Shooting with a truncated series for a quartic potential in four dimensions

(a) A particle in four dimensions has H = −∇² + V with V = r⁴/20 (ħ²/2m = 1). E₀ is its lowest energy with angular momentum ℓ = 1. Enclose E₀ with a few terms of a Taylor series.
(b) As in (a), with ℓ = 3.

(a) Writing ψ = rYf(r), with Y a spherical harmonic, makes f a radial function in 6 dimensions, with ∇²f = f″ + 5f′/r and weight r⁵.

Solve (H − E)Pφ = 0 by a series P = Σcₙrⁿ with c₀ = 1, and cut it off, leaving (H − E)Pφ = Rφ. If P > 0 and R ≥ 0, Barta's inequality gives E₀ ≥ E. If R ≤ 0 up to a first zero of P, then Pφ cut off there is a trial state, and E₀ ≤ E.

With E = 16/5 and φ = e^(−r²/2), n(n + 4)cₙ = (2n − 6/5)cₙ₋₂ − cₙ₋₄ + (1/20)cₙ₋₆. So c₂ = (14/5)/12 = 7/30 and c₄ = (119/75 − 1)/32 = 11/600. Stopping there,
  P = 11r⁴/600 + 7r²/30 + 1 > 0
  R = 11r⁸/12000 − r⁶/150 + 11r⁴/750 = (11/12000)r⁴(r² − 4)² + r⁶/1500 ≥ 0
so E₀ ≥ 16/5 = 3.2.

With E = 4 and φ = e^(−r²/2), n(n + 4)cₙ = (2n − 2)cₙ₋₂ − cₙ₋₄ + (1/20)cₙ₋₆. So c₂ = 2/12 = 1/6, c₄ = (1 − 1)/32 = 0 and c₆ = (−1/6 + 1/20)/60 = −7/3600. Stopping there,
  P(4) = 1 + 8/3 − 1792/225 < 0
  −R = 7r¹⁰/72000 − 7r⁸/3600 + 17r⁶/900 = (7/72000)r⁶(r² − 10)² + 11r⁶/1200 ≥ 0 up to r = 4
so E₀ ≤ 4.

So 3.20 ≤ E₀ ≤ 4.00, a gap of 24% of the height above the bottom of the well. Numerically (uncertified) E₀ ≈ 3.289. On the same scale the lower bound misses it by 2.7%, and the upper by 22%.

(b) Writing ψ = r³Yf(r), with Y a spherical harmonic, makes f a radial function in 10 dimensions, with ∇²f = f″ + 9f′/r and weight r⁹.

With E = 11/2 and φ = e^(−r²/2), n(n + 8)cₙ = (2n + 1/2)cₙ₋₂ − cₙ₋₄ + (1/20)cₙ₋₆. So c₂ = (9/2)/20 = 9/40 and c₄ = (153/80 − 1)/48 = 73/3840. Stopping there,
  P = 73r⁴/3840 + 9r²/40 + 1 > 0
  R = 73r⁸/76800 − 149r⁶/19200 + 481r⁴/7680 = (73/76800)r⁴(r² − 298/73)² + 43721r⁴/934400 ≥ 0
so E₀ ≥ 11/2 = 5.5.

With E = 8 and φ = e^(−r²/2), n(n + 8)cₙ = (2n − 2)cₙ₋₂ − cₙ₋₄ + (1/20)cₙ₋₆. So c₂ = 2/20 = 1/10 and c₄ = (3/5 − 1)/48 = −1/120. Stopping there,
  P(6) = 1 + 18/5 − 54/5 < 0
  −R = r⁸/2400 − r⁶/75 + 2r⁴/15 = (1/2400)r⁴(r² − 16)² + 2r⁴/75 ≥ 0 up to r = 6
so E₀ ≤ 8.

So 5.50 ≤ E₀ ≤ 8.00, a gap of 40% of the height above the bottom of the well. Numerically (uncertified) E₀ ≈ 6.291. On the same scale the lower bound misses it by 13%, and the upper by 27%.